Weighted clusters for the transverse-field Ising ferromagnet on the hexagonal close-packed lattice, J = (−1, −1), h = 5

Spins 1/2 with Pauli matrices X, Y, Z sit on the infinite hexagonal close-packed lattice. Its 3D cell has two sites (A1, A2), and A1(1,0,0) is A1 shifted by (1,0,0) cells. Each cell's twelve bonds form two symmetry classes:
class 1, J₁ = −1: A1–A1(1,0,0), A1–A1(0,1,0), A1–A1(1,1,0), A2–A2(1,0,0), A2–A2(0,1,0), A2–A2(1,1,0) (in a layer, making sheets)
class 2, J₂ = −1: A1–A2, A1–A2(−1,0,0), A1–A2(0,1,0), A1–A2(0,0,−1), A1–A2(−1,0,−1), A1–A2(0,1,−1) (between layers, making a connected net)
H = Σ J ZᵢZⱼ − h Σ Xᵢ counts each bond once, with h = 5. Bound the ground-state energy per site, e.

Bounds are rounded outwards (lower ones down, upper ones up). Gaps and percentages come from the printed numbers.

Let z₁, z₂ be the means of ⟨ZZ⟩ over each class and x that of ⟨X⟩ over the sites. Then e = −3z₁ − 3z₂ − 5x. A site's X term anticommutes with its half of its bonds, of norm 6. Their squares add, so e ≥ −√(5² + 6²) ≥ −7.8103.

Any state bounds e from above. These repeat a unit along the given cell vectors, perhaps with commuting or disjoint gates on top, so that interval arithmetic can evaluate them on the infinite lattice.
optimized unit | repeated by | e ≤
two unentangled spins | (1,0,0) (0,1,0) (0,0,1) | −7.0416
two spins with 12 commuting gates exp(−iθSᶻSᶻ), one a bond, in local axes | (1,0,0) (0,1,0) (0,0,1) | −7.0459
one 16-site cluster | (2,0,0) (1,2,1) (1,2,−1) | −7.0436
one 16-site cluster joined by four 4-site gates | (2,0,0) (1,2,1) (1,2,−1) | −7.0446

For Anderson's cluster bound, spread one cell's total couplings, −6 for z₁, −6 for z₂ and −10 for x, over the matching terms in a cluster, to make an operator W. Averaged over its symmetry copies, ⟨W⟩ = 2e in the ground state, so e ≥ λ/2 for its lowest eigenvalue λ. The weights can be tuned, and other terms added with weights that cancel over equivalent places, since neither changes that average. These are five of 50 clusters tried with tuned weights, each the best trade-off of bound and simplicity in its size range:
I, a class-1 triangle with two of its 23 neighbours: A1, A1(1,0,0), A1(0,−1,0), A2, A2(0,0,−1)
II, a class-1 triangle with four of its 21 neighbours: A1, A1(1,0,0), A1(1,1,0), A2, A2(0,0,−1), A2(1,1,0), A2(1,1,−1)
III, a class-1 triangle with six of its 21 neighbours: A1, A1(1,0,0), A1(1,1,0), A2, A2(0,1,0), A2(0,0,−1), A2(1,1,0), A2(0,1,−1), A2(1,1,−1)
IV, a tetrahedron with seven of its 25 neighbours: A1, A2, A2(−1,0,0), A2(0,1,0), A1(0,0,1), A1(1,0,0), A1(−1,0,0), A1(0,1,0), A1(0,−1,0), A1(1,1,0), A1(−1,−1,0)
V, A1 with its twelve neighbours: A1, A1(1,0,0), A1(−1,0,0), A1(0,1,0), A1(0,−1,0), A1(1,1,0), A1(−1,−1,0), A2, A2(−1,0,0), A2(0,1,0), A2(0,0,−1), A2(−1,0,−1), A2(0,1,−1)

The table has certified lower bounds on e, with the number of free weights in brackets. The gap is from a row's best bound to the best trial state's energy, relative to that energy's magnitude, 7.0459.
cluster | sites | bonds by class | equal weights | tuned weights | added pair terms | added three-site terms | gap | seconds
I | 5 | 3+6 | −7.2235 | −7.1293 (1) | none free | none free | 1.2% | <0.1
II | 7 | 5+8 | −7.1447 | −7.0748 (5) | −7.0731 (11) | −7.0729 (39) | 0.38% | 0.3
III | 9 | 9+12 | −7.0888 | −7.0604 (2) | −7.0597 (4) | −7.0594 (19) | 0.19% | 0.4
IV | 11 | 15+12 | −7.1366 | −7.0530 (8) | −7.0509 (18) | −7.0504 (81) | 0.064% | 43
V | 13 | 18+18 | −7.1064 | −7.0496 (6) | −7.0474 (14) | not run | 0.021% | 8
On V, tuned weights close 94% of the gap from −7.1064 and added pair terms 3.6%.

Number the sites of III from 1 to 9. Each row's terms share its weight evenly.
for | terms | equal weight | mean in a ground state of that W | tuned weight
z₁ | 1–2, 1–3, 2–3 | −2 | 0.867 | −3.9
z₁ | 4–5, 4–7, 5–7, 6–8, 6–9, 8–9 | −4 | 0.773 | −2.1
z₂ | 1–4, 1–5, 1–6, 1–8, 2–4, 2–6, 2–7, 2–9, 3–5, 3–7, 3–8, 3–9 | −6 | 0.813 | −6
x | 1, 2, 3 | −10/3 | 0.367 | −5.8
x | 4, 5, 6, 7, 8, 9 | −20/3 | 0.488 | −4.2
Equal weights let x be 0.367 on site 1 but 0.488 on the equivalent site 4. Tuning gives these two terms the weights −1.9 and −0.70, and both means become 0.436 in a mixture of the tuned W's lowest states. With these rounded weights, interval Cholesky factorization proves W ≥ −14.1208, so e ≥ −7.0604.

The best lower bound is the table's entry for V with added pair terms, whose certificate isn't printed. So −7.0474 ≤ e ≤ −7.0459. Quantum Monte Carlo on 1200 sites at temperature 1/10 gives an uncertified −7.0479 ± 0.0020, which is 0.0005 below the lower bound, but within its error of it.

Retuning cluster IV, without added terms, at other values of h gives these bounds, beside its uncertified means:
h | e ≥ | z₁ | z₂ | x
2 | −6.1670 | 0.97 | 0.97 | 0.17
3 | −6.3763 | 0.94 | 0.94 | 0.25
4 | −6.6709 | 0.89 | 0.89 | 0.34
6 | −7.5279 | 0.73 | 0.73 | 0.52
7 | −8.1060 | 0.61 | 0.61 | 0.63
9 | −9.5930 | 0.33 | 0.35 | 0.84
Used as a trial state at another h, the original ground state has energy e + (−x)(h − 5), which can't be below that row's bound. Since e ≤ −7.0459, h = 6 gives x ≤ (−7.5279 + 7.0459)/(−1) ≤ 0.482 and h = 4 gives x ≥ (−6.6709 + 7.0459)/1 ≥ 0.375.